One proton and three neutrons in the 0h11/2 shell with pairing and a quadrupole force: bounds on the lowest T = 1 level

One proton and three neutrons occupy one j = 11/2 orbit, a finite basis of 24 states. In MeV,
H = −1.5 n₀ − 0.92 n₁ − 0.76 n₂ − 0.53 n₃ − 0.27 n₄ + 0.01 n₅ + 0.26 n₆ + 0.44 n₇ + 0.51 n₈ + 0.4 n₉ + 0.05 n₁₀ − 0.6 n₁₁,
where n_J counts the pairs of angular momentum J = 0, …, 11 (isospin 1 for even J, 0 for odd). The pair energies are those of a quadrupole–quadrupole attraction, rounded, with a further 0.5 MeV of attraction for J = 0. Bound E, the lowest of the 125 levels with isospin T = 1 and any total spin I.

Bounds are rounded outwards (lower ones down, upper ones up), and the certificate's collected terms down. Gaps and percentages come from the printed numbers.

⟨H⟩ depends only on the mean n_J ≥ 0, so minimizing it under any conditions that every state obeys bounds E from below. There are 4·3/2 = 6 pairs, so E ≥ 6·(−1.5) = −9. Written as a sum over pairs, T² fixes Y = n₀ + n₂ + n₄ + n₆ + n₈ + n₁₀ at T(T + 1)/2 + 3·4·2/8 = 4. These sum rules give −7.84, at n₀ = 4 and n₁ = 2.

The square of the rank-k multipole operator (k = 1, …, 11) can't be negative. Recoupled into pairs, it is G_k = 4 + 2 Σ R_k(J) n_J ≥ 0, with R_k(J) = −12(−1)^J{11/2 11/2 J; 11/2 11/2 k} (a 6j symbol). The isovector one (k ≥ 1) is G′_k = 12 + 2 (Σ_(J even) − 3 Σ_(J odd)) R_k(J) n_J ≥ 0. The SO(5) quasi-spin Casimir gives n₀ = [(4 − v)(26 − v)/4 + t(t + 1) − 2]/12 at seniority v and reduced isospin t. State counting allows (v, t) = (2, 1), (2, 0) and (4, 1), with n₀ = 1, 5/6 and 0, so n₀ ≤ 1.

Of these 23 inequalities the minimum violates eight. Each step imposes the violated one that raises the bound most. Only the closest runners-up are named, and bounds come from the unrounded minima.
1. Imposing n₀ ≤ 1 gives E ≥ −5.62, at n₀ = 1, n₁ = 2 and n₂ = 3. In its place, G₃ (which was −7.3) would give −5.87, G₅ (which was −6.3) would give −6.19 and G₇ (which was −4.9) would give −6.60.
2. G₁ = 4 − (286 n₀ + 278 n₁ + 262 n₂ + 238 n₃ + 206 n₄ + 166 n₅ + 118 n₆ + 62 n₇ − 2 n₈ − 74 n₉ − 154 n₁₀ − 242 n₁₁)/143 is −96/13 there. Imposing G₁ ≥ 0 gives E ≥ −4.95, at n₀ = 1, n₂ = 77/26, n₁₀ = 1/26 and n₁₁ = 2. In its place, G₃ (which was −4.5) would give −5.02, G′₁₁ (which was −3.8) would give −5.39 and G₅ (which was −0.28) would give −5.57.
3. G₁₁ = 4 − (1352078 n₀ − 1144066 n₁ + 817190 n₂ − 490314 n₃ + 245157 n₄ − 100947 n₅ + 33649 n₆ − 8855 n₇ + 1771 n₈ − 253 n₉ + 23 n₁₀ − n₁₁)/676039 is −1.58 there. Imposing G₁₁ ≥ 0 gives E ≥ −4.61, at n₀ = 1, n₁ ≈ 0.493, n₂ ≈ 2.35, n₁₀ ≈ 0.655 and n₁₁ ≈ 1.51. In its place, G′₁ (which was −5.5) would give −4.69.
4. G₃ = 4 − (6006 n₀ + 4998 n₁ + 3198 n₂ + 1006 n₃ − 1058 n₄ − 2450 n₅ − 2730 n₆ − 1722 n₇ + 294 n₈ + 2358 n₉ + 2574 n₁₀ − 2178 n₁₁)/3003 is −0.79 there. Imposing G₃ ≥ 0 gives E ≥ −4.51, at n₀ = 1, n₁ ≈ 0.402, n₂ ≈ 2.09, n₄ ≈ 0.427, n₁₀ ≈ 0.484 and n₁₁ ≈ 1.60.
Now all 23 hold. For a certificate, subtract the conditions with rounded multipliers, collect terms, and give all 6 pairs the lowest coefficient:
H ≥ H − 0.36 (1 − n₀) − 0.145 G₁ − 0.3 G₁₁ − 0.126 G₃ − 0.939 (Y − 4)
≥ 1.112 − 0.937 n₀ − 0.937 n₁ − 0.937 n₂ − 0.465 n₃ − 0.936 n₄ + 0.030 n₅ − 0.659 n₆ + 0.426 n₇ − 0.418 n₈ + 0.423 n₉ − 0.938 n₁₀ − 0.937 n₁₁
≥ 1.112 − 6·0.938 ≥ −4.52. The unrounded certificate, which isn't printed, proves the stronger −4.51.
Leaving out one group at a time, the linear program falls to −5.39 without the odd-rank G_k and to −4.82 without seniority, and can spare the G′_k or the even-rank G_k.

Trial states in this sector bound E from above. The best T = 1 vector in 158 determinants (20 ms), with n_J ≈ 0.37, 0.20, 1.44, 0.59, 1.01, 0.18, 0.16, 0.03, 0.02, 0.02, 0.99, 0.98, gives E ≤ −2.89. The best vector's excess of 1.63 MeV over −4.52 comes from the certificate's terms (multiplier times value in the unrounded state), led by 0.3·1.94 for G₁₁ (36%), 0.473·0.589 for n₃ (17%), 0.36·0.628 for (1 − n₀) (14%), 0.126·1.69 for G₃ (13%) and 0.968·0.179 for n₅ (11%).

For O of the form a†a†a† (T1) or a†a†a (T2), the three-body terms of O†O + OO† ≥ 0 cancel, which leaves 61 matrix conditions on the n_J, of size ≤ 12. Step 4 violates twelve, above all T2 at rank 11/2 and isospin 1/2. That one implies −39 n₀ + 161 n₁ − 26 n₂ + 133 n₃ + 78 n₅ + 20 n₆ + 45 n₇ + 28 n₈ + 8 n₉ + 39 n₁₀ − 19 n₁₁ ≥ 0, where step 4 has −40, and this cut alone gives −4.33. With all 61, a minimum (uncertified) has n_J ≈ 1.00, 0.50, 1.56, 0.08, 0.79, 0.00, 0.00, 0.00, 0.00, 0.00, 0.65, 1.43.
conditions | E ≥ | gap | time
sum rules | −7.84 | 162% | <1 ms
linear program | −4.51 | 53% | 3 ms
+ T1 | −4.51 | 53% | 40 ms
+ T2 | −4.22 | 43% | 0.1 s
Gaps to the upper bound are shares of the 3.06 MeV of binding below 0.17, the mean energy of all T = 1 states. So −4.22 ≤ E ≤ −2.89 MeV, with the lower bound from the T2 row, whose own certificate isn't printed.

At fixed I, Σ J(J + 1) n_J is fixed too, and each spin gets its own two lower bounds and upper bound. Here are eight of them.
I | levels | linear program | + T1, T2 | E ≤
1 | 5 | −4.44 | −4.14 | −2.88
2 | 5 | −4.49 | −4.20 | −2.89
3 | 9 | −4.40 | −4.09 | −2.68
4 | 8 | −4.43 | −4.14 | −2.62
5 | 11 | −4.32 | −4.01 | −2.23
6 | 10 | −4.34 | −4.03 | −2.06
7 | 12 | −4.20 | −3.88 | −1.64
8 | 10 | −4.20 | −3.87 | −1.55
The lowest T = 1 level lies at or below −2.89. Run on all 19 possible spins, listed or not, the linear program leaves I ≤ 12 for it, the least bound among the rest being −2.82 at I = 13. Adding T1 and T2 leaves I ≤ 11, the least bound among the rest being −2.88 at I = 12. The least of all the spins' bounds, at I = 2, sharpens the result to E ≥ −4.20 MeV.